Order of two Bloch levels at H in a body-centred cubic lattice with space group I23

A particle in the infinite continuum has H = −∇² + V, with

V = 0.6 C₁ − 1.5 C₂ − 0.3 C₃
C₁ = cos(x + y) + cos(x − y) + cyclic
C₂ = sin 2x sin y sin z + cyclic
C₃ = cos(3x + y) + cos(3x − y) + cyclic

Lengths are in units of a/2π and energies of (2πħ/a)²/2m, for a cube of side a. Reciprocal vectors G = (h, j, l) have integer entries with h + j + l even, and |G|² = h² + j² + l².

At Bloch vector k = (1, 0, 0), sector A is even under (x, y, z) → (−x, y, −z), and odd under (−x, −y, z). Sector B is even under (−x, −y, z) and (−y, z, −x). Bound their lowest levels, E_A and E_B, and Δ = E_B − E_A. “+ cyclic” adds the two images, under x → y → z → x, of all the terms before it in its sum.

Bounds are rounded outwards (lower ones down, upper ones up), and each term in a sum's upper bound is rounded up. Percentages and bounds on Δ come from the printed numbers.

Term by term V ≥ −(0.6×6 + 1.5×3 + 0.3×6) = −9.9, and subdividing the cell proves V ≥ v = −2.13.

Sector A has symmetrized waves of kinetic energy 1, 3, 3, …, of which 13 are needed.

function | kinetic energy t | mean square
f₁ = sin y | 1 | 1/2
f₂ = sin x cos y sin z | 3 | 1/8
f₃ = cos x sin y cos z | 3 | 1/8
f₄ = sin 2x sin z | 5 | 1/4
f₅ = cos x sin 2y | 5 | 1/4
f₆ = sin x sin 2z | 5 | 1/4
f₇ = sin 2y cos z | 5 | 1/4
f₈ = sin 2x cos 2y sin z | 9 | 1/8
f₉ = sin x cos 2y sin 2z | 9 | 1/8
f₁₀ = sin x cos 3y sin z | 11 | 1/8
f₁₁ = cos x sin y cos 3z | 11 | 1/8
f₁₂ = cos 3x sin 2y | 13 | 1/4
f₁₃ = sin 4y cos z | 17 | 1/4

C₁f₁ = 2 f₃ + f₅ + f₇
C₂f₁ = (1/2) f₂ + (1/2) f₄ + (1/2) f₆ − (1/2) f₈ − (1/2) f₉ − (1/2) f₁₀
C₃f₁ = −f₇ + 2 f₁₁ + f₁₂ + f₁₃
Vf₁ = −0.75 f₂ + 1.2 f₃ − 0.75 f₄ + 0.6 f₅ − 0.75 f₆ + 0.9 f₇ + 0.75 f₈ + 0.75 f₉ + 0.75 f₁₀ − 0.6 f₁₁ − 0.3 f₁₂ − 0.3 f₁₃

So f₁ has energy θ = 1, and squared couplings (after normalization) w₂ = 0.75²/4 = 0.140625, w₃ = 1.2²/4 = 0.36, w₄ = 0.75²/2 = 0.28125, w₅ = 0.6²/2 = 0.18, w₆ = 0.75²/2 = 0.28125, w₇ = 0.9²/2 = 0.405, w₈ = 0.75²/4 = 0.140625, w₉ = 0.75²/4 = 0.140625, w₁₀ = 0.75²/4 = 0.140625, w₁₁ = 0.6²/4 = 0.09, w₁₂ = 0.3²/2 = 0.045 and w₁₃ = 0.3²/2 = 0.045. W = V − v is nonnegative with mean 2.13 in f₁, so Cauchy–Schwarz gives W ≥ |Wf₁⟩⟨Wf₁|/⟨f₁, Wf₁⟩ (Aronszajn). This rank-one term lifts the lowest level of −∇² + v from −1.13 to at least E, for any E between that and the next level, 0.87, at which Σ w/(t + v − E) ≤ 2.13²/(E + 1.13) − 2.13. At E = 0.2 the left side is 0.500625/0.67 + 1.1475/2.67 + 0.28125/6.67 + 0.230625/8.67 + 0.045/10.67 + 0.045/14.67 ≤ 0.748 + 0.430 + 0.043 + 0.027 + 0.005 + 0.004 = 1.257 and the right is at least 1.281, so E_A ≥ 0.2. V averages 0 in f₃, so f₁ + u f₃ has energy (1 + 0.6 u + 0.75 u²)/(1 + 0.25 u²), and u = −0.55 gives E_A ≤ 0.84.

Sector B starts at t = 1, 3, 3, …, of which eleven are needed.

function | t | mean square
g₁ = cos x + cos y + cos z | 1 | 3/2
g₂ = cos x cos y cos z | 3 | 1/8
g₃ = sin x sin y sin z | 3 | 1/8
g₄ = cos(2x + y) + cos(2x − y) + cyclic | 5 | 3
g₅ = cos(2x + z) + cos(2x − z) + cyclic | 5 | 3
g₆ = cos 3x + cos 3y + cos 3z | 9 | 3/2
g₇ = sin 2x sin 2y sin z + cyclic | 9 | 3/8
g₈ = cos 3x cos y cos z + cyclic | 11 | 3/8
g₉ = sin 3x sin y sin z + cyclic | 11 | 3/8
g₁₀ = cos(3x + 2y) + cos(3x − 2y) + cyclic | 13 | 3
g₁₁ = cos(4x + y) + cos(4x − y) + cyclic | 17 | 3

C₁g₁ = 2 g₁ + 6 g₂ + (1/2) g₄ + (1/2) g₅
C₂g₁ = (3/2) g₃ + g₇ + (1/2) g₉
C₃g₁ = (1/2) g₄ + g₆ + 2 g₈ + (1/2) g₁₀ + (1/2) g₁₁
Vg₁ = 1.2 g₁ + 3.6 g₂ − 2.25 g₃ + 0.15 g₄ + 0.3 g₅ − 0.3 g₆ − 1.5 g₇ − 0.6 g₈ − 0.75 g₉ − 0.15 g₁₀ − 0.15 g₁₁

Here θ = 1 + 1.2 = 2.2, and w₂ = 3.6²/12 = 1.08, w₃ = 2.25²/12 = 0.421875, w₄ = 0.15²×2 = 0.045, w₅ = 0.3²×2 = 0.18, w₆ = 0.3² = 0.09, w₇ = 1.5²/4 = 0.5625, w₈ = 0.6²/4 = 0.09, w₉ = 0.75²/4 = 0.140625, w₁₀ = 0.15²×2 = 0.045 and w₁₁ = 0.15²×2 = 0.045. Now W has mean 3.33, and E = 0.44 lies between −1.13 and 0.87. The sum is 1.501875/0.43 + 0.225/2.43 + 0.6525/6.43 + 0.230625/8.43 + 0.045/10.43 + 0.045/14.43 ≤ 3.493 + 0.093 + 0.102 + 0.028 + 0.005 + 0.004 = 3.725, against 3.33²/1.57 − 3.33 ≥ 3.732, so E_B ≥ 0.44. V averages 0 in g₂, so g₁ + u g₂ has energy (2.2 + 0.6 u + 0.25 u²)/(1 + (1/12) u²), and u = −2.4 gives E_B ≤ 1.49.

So far −0.4 ≤ Δ ≤ 1.29, which leaves the order open. Now let P project on a sector's n functions of least kinetic energy, listed above or not. Ritz's upper bound ignores the rest. Schur's lower bound keeps the couplings to them, but lowers V to −2.13 among them. Aronszajn's lowers W = V + 2.13 ≥ 0 to WP(PWP)⁻¹PW, and also bounds the second level, which Temple's inequality needs.

sector | n | Ritz (upper) | Schur | Aronszajn | Temple | (upper − best lower)/splitting | time
A | 1 | 1.00 | −0.03 | 0.20 | no bound | 127% | 5 ms
A | 3 | 0.78 | 0.42 | 0.51 | −0.05 | 43% | 5 ms
A | 9 | 0.664 | 0.583 | 0.590 | 0.355 | 12% | 7 ms
A | 22 | 0.6157 | 0.6054 | 0.6058 | 0.5484 | 1.6% | 10 ms
A | 58 | 0.60720 | 0.60697 | 0.60697 | 0.60449 | 0.037% | 20 ms
A | 145 | 0.6069983 | 0.6069971 | 0.6069971 | 0.6069744 | 0.00019% | 79 ms
B | 1 | 2.20 | 0.08 | 0.44 | no bound | 280% | 4 ms
B | 3 | 1.32 | 1.18 | 1.20 | 0.59 | 19% | 5 ms
B | 8 | 1.268 | 1.227 | 1.229 | 0.976 | 6.2% | 6 ms
B | 18 | 1.2371 | 1.2355 | 1.2355 | 1.2159 | 0.25% | 7 ms
B | 43 | 1.2356769 | 1.2356688 | 1.2356689 | 1.2354504 | 0.0013% | 10 ms

Hence 0.6286706 ≤ Δ ≤ 0.6286798, and A is lower. Among all the levels at this k (uncertified), E_A is shared by bands 3 to 5 and E_B is band 6.

First-order perturbation theory gives Δ = 1.2. Second order gives 1 − 0.500625/2 − 1.1475/4 − 0.28125/8 − 0.230625/10 − 0.045/12 − 0.045/16 ≈ 0.3980 for A, which is provably too low, by about 33% of |Δ|. For B it gives 2.2 − 1.501875/2 − 0.225/4 − 0.6525/8 − 0.230625/10 − 0.045/12 − 0.045/16 ≈ 1.2816, which is provably too high, by about 7.3% of |Δ|.

Against E_B ≈ 1.23567, at n = 8 the Ritz value, 1.26748, is 0.03181 too high and the Schur bound, 1.22784, is 0.00783 too low. The omitted part of the state has mean kinetic energy 13 and mean potential 0.04 (uncertified), where the bound assumes −2.13. Giving every omitted function the least of their kinetic energies, 11, makes the Schur bound 1.21657, which multiplies its error by 2.4. Using the floor −9.9 instead makes the Schur bound 0.67377, which multiplies its error by 72.